A two-electron InN quantum dot in a magnetic field

Two electrons move in a continuous plane with ħω₀ = 3 meV of parabolic confinement and a perpendicular field of 5 T. InN is modelled by one band with m* = 0.07, dielectric constant 15 and |g*| = 1.7, taking 1 hartree = 27211.4 meV and μ_B = 0.057884 meV/T as exact. Is the ground state a singlet or a triplet?

Bounds on ε, on energies and on the fields at which levels change order are rounded outwards (lower ones down, upper ones up). Percentages come from the printed bounds.

In meV, ½ħω_c = 0.057884 × 5/0.07 = 4.13457, ħω = √(3² + 4.13457²) = 5.10829, and the effective hartree is 27211.4 × 0.07/15² = 8.46577. So the relative motion is p² + r²/4 + λ/r with λ = √(8.46577/5.10829) = 1.28735. If λ/r raises its lowest level of angular momentum m by ε, the energy is 5.10829(2 + m + ε) − 4.13457m, less 1.7 × 0.057884 × 5 = 0.49201 for the triplets of odd m. Only m ≥ 0 can win.

In the free state, Bazley gives ε ≥ min(λ/⟨r⟩, 2), and first order ε ≤ λ⟨r⟩/(2m + 1). The tangent 1/r ≥ 3/2a − r²/2a³ leaves an oscillator.
m | ⟨r⟩ | Bazley | a | tangent | first order
0 | √(π/2) | 1.027 | 1.7 | 1.1359 + 1(√0.4759 − 1), so 0.825 | 1.614
1 | (3/2)√(π/2) | 0.684 | 2.2 | 0.8777 + 2(√0.7582 − 1), so 0.619 | 0.807
2 | (15/8)√(π/2) | 0.547 | 2.6 | 0.7427 + 3(√0.8535 − 1), so 0.514 | 0.606

Now let f be that state times n powers of r. Rayleigh–Ritz gives upper bounds, and the inner projection λ/r ≥ λ|g⟩⟨g|r|g⟩⁻¹⟨g|, on the functions g = (free Hamiltonian − energy)f, gives lower ones.
m | at λ = 0 | simple bounds | n = 8
0 | 10.217 | [15.462, 18.462] | [16.47665, 16.47666]
1 | 10.698 | [14.192, 14.821] | [14.56976, 14.56977]
2 | 12.164 | [14.958, 15.260] | [15.16522, 15.16523]
The tangent at a = 2.9 puts m = 3 above 14.938 even with the Zeeman term, and rises by about 0.70 for each further m. So the ground state is the m = 1 triplet, with the m = 2 singlet 0.59545 to 0.59547 meV higher. The simple bounds already decide among the listed m.

The first five m have these energies at other fields, where a higher m may lie lower.
B (T) | ħω | λ | m = 0 | m = 1 | m = 2 | m = 3 | m = 4
0 | √(9 + 0²) = 3.000 | 1.680 | [10.522, 10.523] | [11.916, 11.917] | [14.280, 14.281] | [16.928, 16.929] | [19.700, 19.701]
1.25 | √(9 + 1.034²) = 3.173 | 1.633 | [11.027, 11.028] | [11.367, 11.368] | [12.972, 12.973] | [14.626, 14.627] | [16.653, 16.654]
2.5 | √(9 + 2.067²) = 3.643 | 1.524 | [12.383, 12.384] | [11.851, 11.852] | [12.960, 12.961] | [13.898, 13.899] | [15.466, 15.467]
7.5 | √(9 + 6.202²) = 6.889 | 1.109 | [21.269, 21.270] | [18.260, 18.261] | [18.652, 18.653] | [18.048, 18.049] | [19.118, 19.119]
10 | √(9 + 8.2691²) = 8.7965 | 0.9810 | [26.252, 26.253] | [22.288, 22.289] | [22.612, 22.613] | [21.525, 21.526] | [22.632, 22.633]
15 | √(9 + 12.40²) = 12.76 | 0.8145 | [36.287, 36.288] | [30.658, 30.659] | [31.031, 31.032] | [29.144, 29.145] | [30.487, 30.488]

These selected pairs of levels provably change order:
m | n | between (T) | width/upper end | time
0 and 1 | 2 | 1.690 and 1.743 | 3.0% | 0.28 s
0 and 1 | 3 | 1.71036 and 1.71112 | 0.044% | 0.26 s
0 and 1 | 4 | 1.71050 and 1.71054 | 0.0023% | 0.29 s
0 and 1 | 6 | 1.71050 and 1.71051 | 0.00058% | 0.25 s
1 and 3 | 8 | 6.73552 and 6.73553 | 0.00015% | 0.28 s